Exactly solvable pieces for the spin-1 Heisenberg model on the doubled body-centred cubic lattice, J = (1, 1)

Spins 1 sit on the infinite doubled body-centred cubic lattice (two copies, or layers, joined site by site). Its 3D cell has two sites (A1, A2), and A1(1,0,0) is A1 shifted by (1,0,0) cells. Each cell's nine bonds form two symmetry classes:
class 1, J₁ = 1: A1–A1(1,0,0), A1–A1(0,1,0), A1–A1(0,0,1), A1–A1(1,1,1), A2–A2(1,0,0), A2–A2(0,1,0), A2–A2(0,0,1), A2–A2(1,1,1) (in a layer, making separate nets)
class 2, J₂ = 1: A1–A2 (rungs, making dimers)
H = Σ J Sᵢ·Sⱼ counts each bond once, with ħ = 1. Bound the ground-state energy per site, e.

Decimal bounds are rounded outwards (lower ones down, upper ones up). Gaps and percentages come from the printed numbers.

Let cₖ be the mean of ⟨S·S⟩ over class k. The classes have 4 and 1/2 bonds per site, so e = 4c₁ + (1/2)c₂. An operator inequality on a small piece, averaged over its symmetry copies, constrains c₁ and c₂ in any state. Minimizing e under such constraints gives a lower bound. A piece's sites are numbered as listed, and a sum of spins shares its letter with its quantum number.

Single bonds allow −2 ≤ c₁, c₂ ≤ 1, so e ≥ −9, with the optimum c = (−2, −2).

Stars.
(a) On the nine-arm star {A1, A2, A1(1,0,0), A1(−1,0,0), A1(0,1,0), A1(0,−1,0), A1(0,0,1), A1(0,0,−1), A1(1,1,1), A1(−1,−1,−1)}, K = S₂+…+S₁₀ and T = S₁+K give S₁·K = (1/2)T(T+1) − (1/2)K(K+1) − 1, with minimum −10 at (K, T) = (9, 8) (next −9 at (8, 7), then −8 at (7, 6)). Its bonds 1–3, 1–4, 1–5, 1–6, 1–7, 1–8, 1–9, 1–10 (class 1) and 1–2 (class 2) give 8c₁ + c₂ ≥ −10, which the last optimum's −18 violates.
By (a), e = (1/2)(8c₁ + c₂) ≥ −5, now at c = (−9/8, −1).

Complete multipartite pieces.
(b) On the square {A1, A2(1,0,0), A2, A1(1,0,0)} (opposite corners first), K = S₁+S₂, L = S₃+S₄ and T = K+L give K·L = (1/2)T(T+1) − (1/2)L(L+1) − (1/2)K(K+1), with minimum −6 at (K, L, T) = (2, 2, 0) (next −5 at (2, 2, 1)). Its bonds 1–4, 2–3 (class 1) and 1–3, 2–4 (class 2) give 2c₁ + 2c₂ ≥ −6, which the last optimum's −17/4 satisfies.
They gain nothing, as c = (−9/8, −1) still satisfies both inequalities kept for these pieces. The other is 8c₁ ≥ −10, from equal weights on the complete bipartite graph of 2 + 4 sites {A1, A1(1,1,0), A1(1,0,0), A1(0,1,0), A1(0,0,−1), A1(1,1,1)}.

Trial states give upper bounds.
Put A2 down and A1 up, reversing with each step along the first, second or third axis. Then 8 of 8 and 1 of 1 bonds are antiparallel, so c = (−1, −1) and e ≤ −9/2 = −4.5.
On each antiparallel bond, with i up and j down, now apply exp(−2iθ SˣᵢSʸⱼ), and write s = sin θ, u = cos θ. These gates commute, and a partner of spin S shortens a site's mean spin by u^(2S). Summing 2S over a site's partners gives m = 18. With g = uᵐ⁻¹, a gated bond's ⟨S·S⟩ is multiplied by gᵢgⱼ + s(gᵢ + gⱼ):
  c₁ = −u³⁴ − 2su¹⁷
  c₂ = −u³⁴ − 2su¹⁷
At s = 0.06, c ≈ (−1.0569, −1.0569) and e ≤ −4.7560.

Each row keeps the pieces above it, except in the last column. Gaps run from the exact fractions above to the −4.7560 of the gated state, relative to its magnitude.
pieces added | inequalities kept for these pieces (the strongest for each left side) | e ≥ | gap | e ≥ from these and single bonds
single bonds | 4 | −9.0000 | 89% | −9.0000
stars | 5 | −5.0000 | 5.1% | −5.0000
complete multipartite pieces | 2 | −5.0000 | 5.1% | −5.8750
The last column also rests on:
  for complete multipartite pieces, e = (1/4)(2c₁ + 2c₂) + (7/16)(8c₁) ≥ −3/2 − 35/8 = −47/8
Of the inequalities kept in all rows together, four aren't printed above, as no bound in the table needs them.

So −5.0000 ≤ e ≤ −4.7560. With e ≤ −4.7560, single bonds and the lettered inequalities force −1.375 ≤ c₁ ≤ −0.939.

Varying J₂ alone also uses:
  8c₁ ≥ −9, from equal weights on the eight-arm star {A1, A1(1,0,0), A1(−1,0,0), A1(0,1,0), A1(0,−1,0), A1(0,0,1), A1(0,0,−1), A1(1,1,1), A1(−1,−1,−1)}
The bound is then a broken line:
J₂ | optimal c | e ≥
0 to 1 | (−9/8, −1) | −9/2 − (1/2)J₂
1 to 2 | (−1, −2) | −4 − J₂